Testing nine moments of four fermion modes

The c are fermion operators, and n = c†c. Does any state have these means?
  (a) ⟨n₁⟩ = 0.66, ⟨n₃⟩ = 0.18, ⟨n₁n₂⟩ = 0.32, ⟨n₁n₃⟩ = 0.02, ⟨n₂n₃⟩ = 0.08, ⟨n₂c†₁c₃⟩ = −0.16, ⟨n₃c†₁c₂⟩ = 0.04, ⟨n₃c†₁c₄⟩ = 0.04, ⟨c†₁c†₄c₃c₂⟩ = 0.16
  (b) ⟨n₁⟩ = 0.4, ⟨n₃⟩ = 0.85, ⟨n₁n₂⟩ = 0.05, ⟨n₁n₃⟩ = 0.1, ⟨n₂n₃⟩ = 0.2, ⟨n₂c†₁c₃⟩ = −0.4, ⟨n₃c†₁c₂⟩ = −0.2, ⟨n₃c†₁c₄⟩ = −0.5, ⟨c†₁c†₄c₃c₂⟩ = 0.1
  (c) ⟨n₁⟩ = 0.3, ⟨n₃⟩ = 0.1, ⟨n₁n₂⟩ = 0.1, ⟨n₁n₃⟩ = 0, ⟨n₂n₃⟩ = 0, ⟨n₂c†₁c₃⟩ = 0.2, ⟨n₃c†₁c₂⟩ = 0.1, ⟨n₃c†₁c₄⟩ = −0.1, ⟨c†₁c†₄c₃c₂⟩ = −0.2
  (d) ⟨n₁⟩ = 0.5, ⟨n₃⟩ = 0.9, ⟨n₁n₂⟩ = 0, ⟨n₁n₃⟩ = 0.4, ⟨n₂n₃⟩ = 0.4, ⟨n₂c†₁c₃⟩ = 0, ⟨n₃c†₁c₂⟩ = −0.4, ⟨n₃c†₁c₄⟩ = 0.2, ⟨c†₁c†₄c₃c₂⟩ = 0.2

(a) For A = x₁·n₁c₂ + x₂·n₁c₄ + x₃·c†₁c₃c₂ + x₄·n₃c₁ with real x, every state has ⟨A†A + AA†⟩ = xᵀMx ≥ 0 (the T2 condition). Here Mᵢⱼ is the real part of ⟨Oᵢ†Oⱼ + OⱼOᵢ†⟩, for the operators O in A. The given means are real, so the adjoint of each operator has the same mean:
  M₁₁ = ⟨n₁⟩; M₁₂ = 0; M₁₃ = ⟨n₂c†₁c₃⟩; M₁₄ = −⟨n₃c†₁c₂⟩
  M₂₂ = ⟨n₁⟩; M₂₃ = −⟨c†₁c†₄c₃c₂⟩; M₂₄ = −⟨n₃c†₁c₄⟩
  M₃₃ = ⟨n₁⟩ − ⟨n₁n₂⟩ − ⟨n₁n₃⟩ + ⟨n₂n₃⟩; M₃₄ = 0
  M₄₄ = ⟨n₃⟩
With the given numbers, M = [[0.66, 0, −0.16, −0.04], [0, 0.66, −0.16, −0.04], [−0.16, −0.16, 0.4, 0], [−0.04, −0.04, 0, 0.18]]. No principal 2 × 2 minor is negative. Completing squares,
  50xᵀMx = (4/5)(−2x₁ − 2x₂ + 5x₃)² + (1/9)(−2x₁ − 2x₂ + 9x₄)² + (1/59445)(1321x₁ − 164x₂)² + (38181/1321)x₂².

No square has a negative coefficient, which proves nothing by itself. But the means are those of 4|1100⟩ + |1010⟩ + 4|1001⟩ + 2|0110⟩ + 3|0101⟩ − 2|0011⟩ (created in the order of the modes), of squared norm 50.

(b) With the given numbers, M = [[0.4, 0, −0.4, 0.2], [0, 0.4, −0.1, 0.5], [−0.4, −0.1, 0.45, 0], [0.2, 0.5, 0, 0.85]]. Completing squares,
  20xᵀMx = 2(2x₁ − 2x₃ + x₄)² + (−2x₂ + x₃ + 4x₄)² + (2x₂ + 9x₄)² − 82x₄².

The squared forms are independent, so a negative coefficient makes xᵀMx negative for some x, and no state has these means. For example, A = n₁c₂ + n₁c₄ − n₃c₁ + c†₁c₃c₂ demands 3⟨n₁⟩ + ⟨n₃⟩ − ⟨n₁n₂⟩ − ⟨n₁n₃⟩ + ⟨n₂n₃⟩ + 2⟨n₂c†₁c₃⟩ + 2⟨n₃c†₁c₂⟩ + 2⟨n₃c†₁c₄⟩ − 2⟨c†₁c†₄c₃c₂⟩ ≥ 0, but 3·0.4 + 0.85 − 0.05 − 0.1 + 0.2 + 2·(−0.4) + 2·(−0.2) + 2·(−0.5) − 2·0.1 = −0.3.

(c) With the given numbers, M = [[0.3, 0, 0.2, −0.1], [0, 0.3, 0.2, 0.1], [0.2, 0.2, 0.2, 0], [−0.1, 0.1, 0, 0.1]]. Completing squares,
  10xᵀMx = 2(x₁ + x₂ + x₃)² + (x₁ − 2x₂ − x₄)² − (1/3)(3x₂ + x₄)² + (1/3)x₄².

No state has these means: A = n₁c₂ + n₁c₄ − 2c†₁c₃c₂ demands 6⟨n₁⟩ − 4⟨n₁n₂⟩ − 4⟨n₁n₃⟩ + 4⟨n₂n₃⟩ − 4⟨n₂c†₁c₃⟩ + 4⟨c†₁c†₄c₃c₂⟩ ≥ 0, but 6·0.3 − 4·0.1 − 4·0.2 + 4·(−0.2) = −0.2.

(d) With the given numbers, M = [[0.5, 0, 0, 0.4], [0, 0.5, −0.2, −0.2], [0, −0.2, 0.5, 0], [0.4, −0.2, 0, 0.9]]. Completing squares,
  10xᵀMx = (1/5)(5x₁ + 4x₄)² + (1/5)(−2x₂ + 5x₃)² + (1/105)(21x₂ − 10x₄)² + (509/105)x₄².

The means pass, and are those of −2|1010⟩ + |1001⟩ + 2|0110⟩ + |0011⟩, of squared norm 10.